A sum of squares for a Heisenberg magnet on a cube

Site i has spin sᵢ and spin vector Sᵢ (ħ = 1). Enclose the lowest eigenvalue E₀ of
  (a) H = 2S₁·S₂ + 3S₁·S₄ + 3S₁·S₅ + 2S₂·S₃ + 3S₂·S₆ + 3S₃·S₄ + 3S₃·S₇ + 3S₄·S₈ + 2S₅·S₆ + S₅·S₈ + 2S₆·S₇ + S₇·S₈, with all spins 1/2
  (b) H = 3S₁·S₂ + 3S₁·S₄ + 2S₁·S₅ + S₂·S₃ + 3S₂·S₆ + 2S₃·S₄ + S₃·S₇ + 3S₄·S₈ + S₅·S₆ + S₅·S₈ + S₆·S₇ + 3S₇·S₈, with all spins 1/2

Bounds are rounded outwards (lower ones down, upper ones up). Percentages come from the rounded numbers as printed.

(a) The aim is to write the energy as a constant plus squares A†A, whose means cannot be negative. Write [i j] for 4Sᵢ·Sⱼ. For spins ½, [i j]² = 3 − 2[i j] and [i j][j k] + [j k][i j] = 2[i k]. H is unchanged by the site permutation (1 3)(5 7). Average the ground state over the group that this generates, and write ≃ between operators that then have equal means. Let K = 4H ≃ 4[1 2] + 6[1 4] + 6[1 5] + 3[2 6] + 3[4 8] + 4[5 6] + 2[5 8], and take
  A₁ = 8 + 2[1 5] + [5 6] + 2[5 8]
    A₁² = 91 + 24[1 5] + 14[5 6] + 24[5 8] + 4[1 6] + 8[1 8] + 4[6 8]
  A₂ = 8 + 2[1 2] + [1 4] + 2[1 5]
    A₂² = 91 + 24[1 2] + 14[1 4] + 24[1 5] + 4[2 4] + 8[2 5] + 4[4 5]
  A₃ = 7 + 2[2 6] + [5 6] + [6 7]
    A₃² = 67 + 20[2 6] + 12[5 6] + 12[6 7] + 4[2 5] + 4[2 7] + 2[5 7] ≃ 67 + 20[2 6] + 24[5 6] + 8[2 5] + 2[5 7]
  A₄ = 7 + [1 4] + [3 4] + 2[4 8]
    A₄² = 67 + 12[1 4] + 12[3 4] + 20[4 8] + 2[1 3] + 4[1 8] + 4[3 8] ≃ 67 + 24[1 4] + 20[4 8] + 2[1 3] + 8[1 8]
Let W = 5A₁² + 10A₂² + 7A₃² + 9A₄², and compare it with the energy term by term:
operator | coefficient in W | in 60K
[1 2] | 10·24 = 240 | 240
[1 4] | 10·14 + 9·24 = 356 | 360
[1 5] | 5·24 + 10·24 = 360 | 360
[2 6] | 7·20 = 140 | 180
[4 8] | 9·20 = 180 | 180
[5 6] | 5·14 + 7·24 = 238 | 240
[5 8] | 5·24 = 120 | 120
[1 6] | 5·4 = 20 | 0
[1 8] | 5·8 + 9·8 = 112 | 0
[6 8] | 5·4 = 20 | 0
[2 4] | 10·4 = 40 | 0
[2 5] | 10·8 + 7·8 = 136 | 0
[4 5] | 10·4 = 40 | 0
[5 7] | 7·2 = 14 | 0
[1 3] | 9·2 = 18 | 0
1 | 5·91 + 10·91 + 7·67 + 9·67 = 2437 | 0
So 60K ≃ W − 2437 + 4[1 4] + 40[2 6] + 2[5 6] − 20[1 6] − 112[1 8] − 20[6 8] − 40[2 4] − 136[2 5] − 40[4 5] − 14[5 7] − 18[1 3]. As ⟨W⟩ ≥ 0 and each bracket is −3 or 1, 4E₀ ≥ (−2437 − 12 − 120 − 6 − 20 − 112 − 20 − 40 − 136 − 40 − 14 − 18)/60 = −595/12 ≥ −49.5834.

For an upper bound, take 2a + 3b + 2c − 2d, where a = (1,2)(3,7)(4,8)(5,6), b = (1,5)(2,6)(3,7)(4,8), c = (1,4)(2,6)(3,7)(5,8), d = (1,5)(2,8)(3,4)(6,7) are products of singlets (↑↓ − ↓↑)/√2. Between two of them, Sᵢ·Sⱼ is −3/4 or 3/4 times the overlap if their bonds link i to j in an odd or even number of steps, and otherwise 0. So
  ⟨a|H|a⟩ = (3/4)(−2 − 3 − 3 − 2) = −15/2
  ⟨a|b⟩ = 1/2, ⟨a|H|b⟩ = (3/8)(−2 − 3 − 3 − 3 − 3 − 2) = −6
  ⟨a|c⟩ = 1/4, ⟨a|H|c⟩ = (3/16)(−2 − 3 − 3 − 3 − 3 − 3 − 2 − 1) = −15/4
  ⟨a|d⟩ = −1/8, ⟨a|H|d⟩ = (−3/32)(−2 − 3 − 3 − 2 − 3 − 3 − 3 − 3 − 2 − 1 − 2 − 1) = 21/8
  ⟨b|H|b⟩ = (3/4)(−3 − 3 − 3 − 3) = −9
  ⟨b|c⟩ = 1/2, ⟨b|H|c⟩ = (3/8)(−3 − 3 − 3 − 3 − 3 − 1) = −6
  ⟨b|d⟩ = −1/4, ⟨b|H|d⟩ = (−3/16)(−3 − 2 − 3 − 3 − 3 − 3 − 2 − 1) = 15/4
  ⟨c|H|c⟩ = (3/4)(−3 − 3 − 3 − 1) = −15/2
  ⟨c|d⟩ = −1/8, ⟨c|H|d⟩ = (−3/32)(−2 − 3 − 3 − 2 − 3 − 3 − 3 − 3 − 2 − 1 − 2 − 1) = 21/8
  ⟨d|H|d⟩ = (3/4)(−3 − 3 − 2) = −6
and ⟨H⟩ = [4·(−15/2) + 12·(−6) + 8·(−15/4) − 8·(21/8) + 9·(−9) + 12·(−6) − 12·(15/4) + 4·(−15/2) − 8·(21/8) + 4·(−6)]/[4 + 12·(1/2) + 8·(1/4) − 8·(−1/8) + 9 + 12·(1/2) − 12·(−1/4) + 4 − 8·(−1/8) + 4] = −10.65.

Hence −12.3959 ≤ E₀ ≤ −10.65, a gap of 16% of the trial energy's depth below the spectrum's mean (at 0). Numerically (uncertified) E₀ ≈ −11.5499, so the upper bound has 52% of the slack.

(b) H is unchanged by the site permutation (1 4)(2 8)(3 5)(6 7). Average the ground state over the group that this generates, and write ≃ between operators that then have equal means. Let K = 4H ≃ 6[1 2] + 3[1 4] + 4[1 5] + 2[2 3] + 6[2 6] + 2[3 7] + [6 7], and take
  A₁ = 7 + [1 2] + [2 3] + 2[2 6]
    A₁² = 67 + 12[1 2] + 12[2 3] + 20[2 6] + 2[1 3] + 4[1 6] + 4[3 6]
  A₂ = 11 + 2[1 4] + 3[3 4] + 3[4 8]
    A₂² = 187 + 36[1 4] + 48[3 4] + 48[4 8] + 12[1 3] + 12[1 8] + 18[3 8] ≃ 187 + 36[1 4] + 48[1 5] + 48[1 2] + 12[1 3] + 12[1 8] + 18[2 5]
  A₃ = 11 + 3[2 6] + 2[5 6] + [6 7]
    A₃² = 163 + 48[2 6] + 36[5 6] + 20[6 7] + 12[2 5] + 6[2 7] + 4[5 7] ≃ 163 + 48[2 6] + 36[3 7] + 20[6 7] + 12[2 5] + 6[2 7] + 4[3 6]
Let W = 6A₁² + 3A₂² + 2A₃²:
operator | in W | in 36K
[1 2] | 6·12 + 3·48 = 216 | 216
[1 4] | 3·36 = 108 | 108
[1 5] | 3·48 = 144 | 144
[2 3] | 6·12 = 72 | 72
[2 6] | 6·20 + 2·48 = 216 | 216
[3 7] | 2·36 = 72 | 72
[6 7] | 2·20 = 40 | 36
[1 3] | 6·2 + 3·12 = 48 | 0
[1 6] | 6·4 = 24 | 0
[3 6] | 6·4 + 2·4 = 32 | 0
[1 8] | 3·12 = 36 | 0
[2 5] | 3·18 + 2·12 = 78 | 0
[2 7] | 2·6 = 12 | 0
1 | 6·67 + 3·187 + 2·163 = 1289 | 0
So 36K ≃ W − 1289 − 4[6 7] − 48[1 3] − 24[1 6] − 32[3 6] − 36[1 8] − 78[2 5] − 12[2 7]. Thus 4E₀ ≥ (−1289 − 4 − 48 − 24 − 32 − 36 − 78 − 12)/36 = −1523/36 ≥ −42.3056.

For an upper bound, take 2a + 4b + 3c + 2d, where a = (1,2)(3,4)(5,6)(7,8), b = (1,5)(2,6)(3,4)(7,8), c = (1,4)(2,6)(3,7)(5,8), d = (1,7)(2,6)(3,8)(4,5). So
  ⟨a|H|a⟩ = (3/4)(−3 − 2 − 1 − 3) = −27/4
  ⟨a|b⟩ = 1/2, ⟨a|H|b⟩ = (3/8)(−3 − 2 − 3 − 2 − 1 − 3) = −21/4
  ⟨a|c⟩ = 1/8, ⟨a|H|c⟩ = (3/32)(−3 − 3 − 2 − 1 − 3 − 2 − 1 − 3 − 1 − 1 − 1 − 3) = −9/4
  ⟨a|d⟩ = −1/8, ⟨a|H|d⟩ = (−3/32)(−3 + 3 − 2 + 1 − 3 − 2 + 1 + 3 − 1 − 1 − 1 − 3) = 3/4
  ⟨b|H|b⟩ = (3/4)(−2 − 3 − 2 − 3) = −15/2
  ⟨b|c⟩ = 1/4, ⟨b|H|c⟩ = (3/16)(−3 − 2 − 3 − 2 − 1 − 3 − 1 − 3) = −27/8
  ⟨b|d⟩ = −1/4, ⟨b|H|d⟩ = (−3/16)(3 − 2 − 3 − 2 + 1 + 3 − 1 − 3) = 3/4
  ⟨c|H|c⟩ = (3/4)(−3 − 3 − 1 − 1) = −6
  ⟨c|d⟩ = −1/4, ⟨c|H|d⟩ = (−3/16)(−3 + 2 − 3 − 2 − 1 + 3 − 1 + 3) = 3/8
  ⟨d|H|d⟩ = (3/4)(−3) = −9/4
and ⟨H⟩ = [4·(−27/4) + 16·(−21/4) + 12·(−9/4) + 8·(3/4) + 16·(−15/2) + 24·(−27/8) + 16·(3/4) + 9·(−6) + 12·(3/8) + 4·(−9/4)]/[4 + 16·(1/2) + 12·(1/8) + 8·(−1/8) + 16 + 24·(1/4) + 16·(−1/4) + 9 + 12·(−1/4) + 4] = −253/27 ≤ −9.3703.

Hence −10.5764 ≤ E₀ ≤ −9.3703, a gap of 13% of the trial energy's depth below the spectrum's mean (at 0). Numerically E₀ ≈ −9.9662, so the lower bound has 51% of the slack.